The vorticity at which a superconducting disc nucleates in a non-uniform field

The linearized Ginzburg–Landau operator H = (−i∇ − A)² acts on the continuum disc r < 1, with ∂ψ/∂r = 0 at r = 1. The field is B = 10 − 4r², so A_φ = 5r − r³. Which angular factor e^(imφ) has the lowest level E, and what is E?

Bounds are rounded outwards (lower ones down, upper ones up). Gaps come from the printed numbers.

The enclosed flux is Φ = 5r² − r⁴ quanta, and sector m has the potential (m − Φ)²/r². Since 0 ≤ Φ ≤ 4, any m < 0 or m > 4 has a higher potential everywhere than the nearer of those two, and can't be lowest. Put x = r² and write the radial function as r^|m| f(x). For f > 0 obeying the boundary conditions, a sector's lowest level lies within the range of Hf/f (Barta). When its numerator and denominator are expanded in x^j(1 − x)^(n − j), with n the larger degree, Hf/f is a weighted mean of the ratios of their coefficients. Numerical solutions suggest separating the sectors at 4.1.

m = 2: Hf = −4x f″ − 12f′ − (20 − 29x + 10x² − x³)f, with f′(1) = −f(1).
  f = 27 − 53x + 61x² − 45x³ + 20x⁴ − 4x⁵, f′ = −53 + 122x − 135x² + 80x³ − 20x⁴,
  Hf/f = (96 − 109x − 327x² + 1306x³ − 1808x⁴ + 1171x⁵ − 361x⁶ + 60x⁷ − 4x⁸)/(27 − 53x + 61x² − 45x³ + 20x⁴ − 4x⁵).
The ratios are 96/27 ≈ 3.56, 659/163 ≈ 4.04, 1598/446 ≈ 3.58, 2431/720 ≈ 3.38, 2722/745 ≈ 3.65, 2020/503 ≈ 4.02, 858/216 ≈ 3.97, 192/54 ≈ 3.56, 24/6 ≈ 4.00, all below 4.1.

m = 0: Hf = −4x f″ − 4f′ + (25x − 10x² + x³)f, with f′(1) = 0.
  f = 4 − 5x + 4x² − x³, f′ = −5 + 8x − 3x²,
  Hf/f = (20 + 36x − 129x² + 154x³ − 70x⁴ + 14x⁵ − x⁶)/(4 − 5x + 4x² − x³).
The ratios are 20/4 ≈ 5.00, 156/19 ≈ 8.21, 351/39 ≈ 9.00, 398/45 ≈ 8.84, 278/31 ≈ 8.97, 120/12 ≈ 10.00, 24/2 ≈ 12.00, all above 4.1.

m = 1: Hf = −4x f″ − 8f′ − (10 − 27x + 10x² − x³)f, with f′(1) = −½f(1).
  f = 13 − 23x + 26x² − 19x³ + 9x⁴ − 2x⁵, f′ = −23 + 52x − 57x² + 36x³ − 10x⁴,
  Hf/f = (54 − 43x − 99x² + 415x³ − 646x⁴ + 479x⁵ − 163x⁶ + 29x⁷ − 2x⁸)/(13 − 23x + 26x² − 19x³ + 9x⁴ − 2x⁵).
The ratios are 54/13 ≈ 4.15, 389/81 ≈ 4.80, 1112/229 ≈ 4.86, 1942/382 ≈ 5.08, 2219/409 ≈ 5.43, 1584/287 ≈ 5.52, 672/129 ≈ 5.21, 168/34 ≈ 4.94, 24/4 ≈ 6.00, all above 4.1.

m = 3: Hf = −4x f″ − 16f′ − (30 − 31x + 10x² − x³)f, with f′(1) = −(3/2)f(1).
  f = 62 − 133x + 159x² − 129x³ + 72x⁴ − 25x⁵ + 4x⁶, f′ = −133 + 318x − 387x² + 288x³ − 125x⁴ + 24x⁵,
  Hf/f = (268 − 448x − 225x² + 2127x³ − 3882x⁴ + 3567x⁵ − 1744x⁶ + 446x⁷ − 65x⁸ + 4x⁹)/(62 − 133x + 159x² − 129x³ + 72x⁴ − 25x⁵ + 4x⁶).
The ratios are 268/62 ≈ 4.32, 1964/425 ≈ 4.62, 5839/1327 ≈ 4.40, 10520/2468 ≈ 4.26, 12835/3001 ≈ 4.28, 10595/2467 ≈ 4.29, 5793/1369 ≈ 4.23, 2080/494 ≈ 4.21, 468/105 ≈ 4.46, 48/10 ≈ 4.80, all above 4.1.

m = 4: Hf = −4x f″ − 20f′ − (40 − 33x + 10x² − x³)f, with f′(1) = −2f(1).
  f = 9 − 20x + 20x² − 10x³ + 2x⁴, f′ = −20 + 40x − 30x² + 8x³,
  Hf/f = (40 + 137x − 710x² + 1013x³ − 630x⁴ + 186x⁵ − 30x⁶ + 2x⁷)/(9 − 20x + 20x² − 10x³ + 2x⁴).
The ratios are 40/9 ≈ 4.44, 417/43 ≈ 9.70, 952/89 ≈ 10.70, 918/105 ≈ 8.74, 462/77 ≈ 6.00, 169/35 ≈ 4.83, 56/9 ≈ 6.22, 8/1 ≈ 8.00, all above 4.1.

So the ground state has m = 2. Polynomials fitted to flatten Hf/f about the numerical energies, checked exactly, for it and for m = 3, which lies about 0.623 higher:
degree | E ≥ | E ≤ | m = 3 level ≥ | ≤ | E's gap/splitting | seconds
3 | 1.3 | 5.4 | 0.7 | 6.9 | 6.6 | 0.01
4 | 3.30 | 4.16 | 3.7 | 5.0 | 1.4 | 0.02
6 | 3.754 | 3.776 | 4.372 | 4.403 | 0.035 | 0.02
8 | 3.76526 | 3.76557 | 4.38785 | 4.38829 | 5.0e-4 | 0.02
11 | 3.76542007 | 3.76542035 | 4.38806895 | 4.38806934 | 4.5e-7 | 0.04

The candidate sectors' lowest levels are about 7.828 (m = 0), 5.120 (m = 1), 3.765 (m = 2), 4.388 (m = 3) and 7.144 (m = 4). The commutator bound H ≥ B would claim 6, which is false here: it omits a boundary term.

The lowest sector as B is scaled:
factor | m | lower | upper
0.3 | 0 | 0.8358 | 0.8359
0.55 | 1 | 1.9003 | 1.9004
0.85 | 2 | 3.1863 | 3.1864
1 | 2 | 3.7654 | 3.7655
1.1 | 3 | 4.3657 | 4.3658